Magnetization steps of spins 3/2 on a closed ladder of 4 rungs with crossed diagonals

All 8 sites have spin s = 3/2. H = Σ J Sᵢ·Sⱼ over 20 bonds:
J = 2 on 1–5, 2–6, 3–7, 4–8
J = 1 on 1–2, 1–4, 1–6, 1–8, 2–3, 2–5, 2–7, 3–4, 3–6, 3–8, 4–5, 4–7, 5–6, 5–8, 6–7, 7–8
Bound the lowest energy E(S) of each total spin. With M the total Sᶻ, which M are provably the ground state's in H − hM?

Bounds on E(S) are rounded outwards (lower ones down, upper ones up). Gaps, steps and percentages come from the printed numbers.

The polarized state has E(12) = 16×2.25 + 4×4.5 = 54. A magnon Σ uᵢS⁻ᵢ lowers this by ε if εuᵢ = Σⱼ J sⱼ(uᵢ − uⱼ). Here Σⱼ J sⱼ is 9 on every site, which leads to ε(ε − 6)²(ε − 12)⁵ = 0. The largest ε is 12 (5-fold). With each spin split into 2s spins 1/2, magnons are bosons whose hard cores and SᶻSᶻ repulsion (J > 0) only raise the energy, so E(12 − k) ≥ 54 − 12k, and ε is the saturation field. A mode with this ε has u = 1 on {1} and −1 on {5}, and 0 elsewhere. Another lives on {3,7}. No bond joins these sets, so the bound is attained for k ≤ 2, and M jumps by at least 2 at h = 12.

For S = 2, split H − 2M into solvable pieces, whose minima add up to a lower bound. S(A) sums the spins on the sites A. M′ is a piece's own M:
  0.5 S(1,2,5,6)² − M′ is least at spin 0: 0.5×0 − 1×0 = 0; likewise S(1,4,5,8)², S(2,3,6,7)² and S(3,4,7,8)²
Bonds in several pieces get their full J: 2×1 = 2 on 1–5 (and bonds equivalent by symmetry). The pieces' fields total 2×1 = 2 on every site. Subtract the squares' s(s+1) terms, 30. The sum is −30, so at M = S, E(S) ≥ −30 + 2S.

A moment bound minimizes ⟨H⟩ requiring only ⟨O†O⟩ ≥ 0 for spin polynomials O of a given degree (at degree 3, scalars and vectors on connected sites), and that S² acts as S(S+1) in the moments used. From degree 2 it also uses two facts about a sector's lowest state: ⟨[H, Sᵢ·Sⱼ×Sₖ]⟩ = 0, and ⟨[O, [H, O]]⟩ ≥ 0 for O = Σ c Sᵢ·Sⱼ. At S = 2 the sizes are 3 (<0.1 s), 22 (<0.1 s) and 102 (0.2 s) moments. Certified bounds on E(S), with the pieces retuned for each S:
S | multiplets | magnons ≥ | pieces ≥ | degree 1 ≥ | degree 2 ≥ | degree 3 ≥ | trial ≤
11 | 7 | 42.000 | 42.000 | 35.999 | 41.499 | 41.850 | 42.000
10 | 28 | 30.000 | 30.000 | 24.999 | 29.999 | 29.999 | 30.000
9 | 84 | 18.000 | 20.000 | 14.999 | 19.499 | 19.499 | 20.001
8 | 202 | 6.000 | 10.000 | 5.999 | 9.999 | 9.999 | 10.001
7 | 406 | −6.000 | 2.000 | −2.001 | 1.499 | 1.499 | 2.001
6 | 700 | −18.000 | −6.000 | −9.001 | −6.001 | −6.001 | −5.999
5 | 1044 | −30.000 | −12.000 | −15.001 | −12.501 | −12.501 | −11.999
4 | 1351 | −42.000 | −18.000 | −20.001 | −18.001 | −18.001 | −17.999
3 | 1505 | −54.000 | −22.000 | −24.001 | −22.501 | −22.501 | −21.999
2 | 1400 | −66.000 | −26.000 | −27.001 | −26.001 | −26.001 | −25.999
1 | 1000 | −78.000 | −28.000 | −29.001 | −28.501 | −28.489 | −27.999
0 | 364 | −90.000 | −30.000 | −30.001 | −30.001 | −30.001 | −29.999

Relative to the spectrum's width, about 54 + 29.999 = 83.999, the worst gaps to the trial energies are 71% for magnons (at S = 0), mere rounding for pieces, 7.1% for degree 1 (at S = 11), 0.60% for degree 2 (at S = 1) and 0.60% for degree 3 (at S = 3).

M = S is lowest wherever its trial energy − hS is below the lower bound − hS′ of every other spin S′. That proves these steps below saturation:
  M = 0 between h = 0 and −28 + 29.999 = 1.999
  M = 2 between h = −25.999 + 28 = 2.001 and −22 + 25.999 = 3.999
  M = 4 between h = −17.999 + 22 = 4.001 and −12 + 17.999 = 5.999
  M = 6 between h = −5.999 + 12 = 6.001 and 2 + 5.999 = 7.999
  M = 8 between h = 10.001 − 2 = 8.001 and 20 − 10.001 = 9.999
  M = 10 between h = 30 − 20 = 10 and 42 − 30 = 12
The widest of these, at 5/6 of the full M, spans 17% of the saturation field. The table leaves M = 1, 3, 5, 7 and 9 undecided.